Four strictly correlated electrons in a row of three model atoms

On a continuous line, the density ρ is a sum of normalized peaks, with weights 1 for exp(−1.5|x|), 2 for exp(−|x − 3|) and 1 for exp(−1.5|x − 6|). Pairs at distance d repel with w = 1/d − 1/√(d² + 16). V is the least mean repulsion of any plan, a joint distribution of the four positions with density ρ.

Bounds on the repulsion are rounded outwards (lower ones down, upper ones up), but the terms of a sum to the nearest. Gaps come from the printed numbers.

Let N(x) be the mean number to the left of x. For falling, convex w, Seidl's plan is optimal (Colombo, De Pascale and Di Marino): draw t uniformly from (0, 1), and put the electrons where N(x) = t, t + 1, t + 2 and t + 3. It keeps the count in every interval as steady as whole numbers allow. Here the electrons' territories meet at x = 0.92, 3.00 and 5.08.

To bound its energy, cut t into K equal slices. Since w is convex, a pair's mean repulsion in a slice is at least w at its mean distance (Jensen), and at most the chord of w there, drawn across all distances that the positions' ranges allow (w at the least, if they are unbounded). For K = 5, with the chords from unrounded positions:
t | ranges of the positions | mean positions | repulsion ≥ | ≤
0 to 0.2 | −∞ to −0.70, 0.92 to 1.59, 3.00 to 3.22, 5.08 to 5.60 | −1.407, 1.258, 3.105, 5.358 | 0.1672 + 0.0558 + 0.0206 + 0.3144 + 0.0693 + 0.2260 ≥ 0.853 | 1.164
0.2 to 0.4 | −0.70 to −0.22, 1.59 to 2.13, 3.22 to 3.50, 5.60 to 5.93 | −0.431, 1.878, 3.351, 5.779 | 0.21657 + 0.08275 + 0.02565 + 0.44429 + 0.07737 + 0.19815 ≥ 1.044 | 1.135
0.4 to 0.6 | −0.22 to 0.07, 2.13 to 2.50, 3.50 to 3.87, 5.93 to 6.22 | −0.070, 2.327, 3.673, 6.070 | 0.2027 + 0.0846 + 0.0264 + 0.5060 + 0.0846 + 0.2027 ≥ 1.107 | 1.189
0.6 to 0.8 | 0.07 to 0.40, 2.50 to 2.78, 3.87 to 4.41, 6.22 to 6.70 | 0.221, 2.649, 4.122, 6.431 | 0.19815 + 0.07737 + 0.02565 + 0.44429 + 0.08275 + 0.21657 ≥ 1.044 | 1.135
0.8 to 1 | 0.40 to 0.92, 2.78 to 3.00, 4.41 to 5.08, 6.70 to ∞ | 0.642, 2.895, 4.742, 7.407 | 0.2260 + 0.0693 + 0.0206 + 0.3144 + 0.0558 + 0.1672 ≥ 0.853 | 1.164

Averaging over the slices, with the last upper bound standing for V in gap/V:
K | V ≥ | V ≤ | gap/V | time
1 | 0.964 | no bound | – | 0.01 s
2 | 0.965 | 2.077 | 112% | 0.02 s
5 | 0.9802 | 1.1574 | 18% | 0.03 s
20 | 0.9877 | 1.0030 | 1.5% | 0.1 s
100 | 0.98899 | 0.99011 | 0.11% | 0.5 s
500 | 0.989117 | 0.989218 | 0.010% | 2 s

The dual certificate is the Kantorovich potential u, whose slope at x is the leftward force from the other electrons when one is at x. With u(−∞) = 0, uncertified and from unrounded positions:
x | ρ | N(x) | the others | u′ | u
−2 | 0.044 | 0.032 | 1.0, 3.0, 5.2 | 0.112 | 0.199
−1 | 0.19 | 0.130 | 1.4, 3.1, 5.4 | 0.202 | 0.355
0 | 0.80 | 0.550 | 2.4, 3.8, 6.1 | 0.206 | 0.572
1 | 0.30 | 1.024 | −2.2, 3.0, 5.2 | 0.184 | 0.784
2 | 0.41 | 1.344 | −0.3, 3.4, 5.9 | 0.367 | 1.013
4 | 0.41 | 2.656 | 0.1, 2.6, 6.3 | −0.367 | 1.013
5 | 0.30 | 2.976 | 0.8, 3.0, 8.2 | −0.184 | 0.784
6 | 0.80 | 3.450 | −0.1, 2.2, 3.6 | −0.206 | 0.572
7 | 0.19 | 3.870 | 0.6, 2.9, 4.6 | −0.202 | 0.355
8 | 0.044 | 3.968 | 0.8, 3.0, 5.0 | −0.112 | 0.199

Moving the peaks, with their shapes fixed (K = 200):
centres | V ≥ | V ≤
0, 1.5, 3 | 2.10461 | 2.10516
0, 2.25, 4.5 | 1.39697 | 1.39744
0, 4.5, 9 | 0.60819 | 0.60846
0, 6, 12 | 0.46572 | 0.46593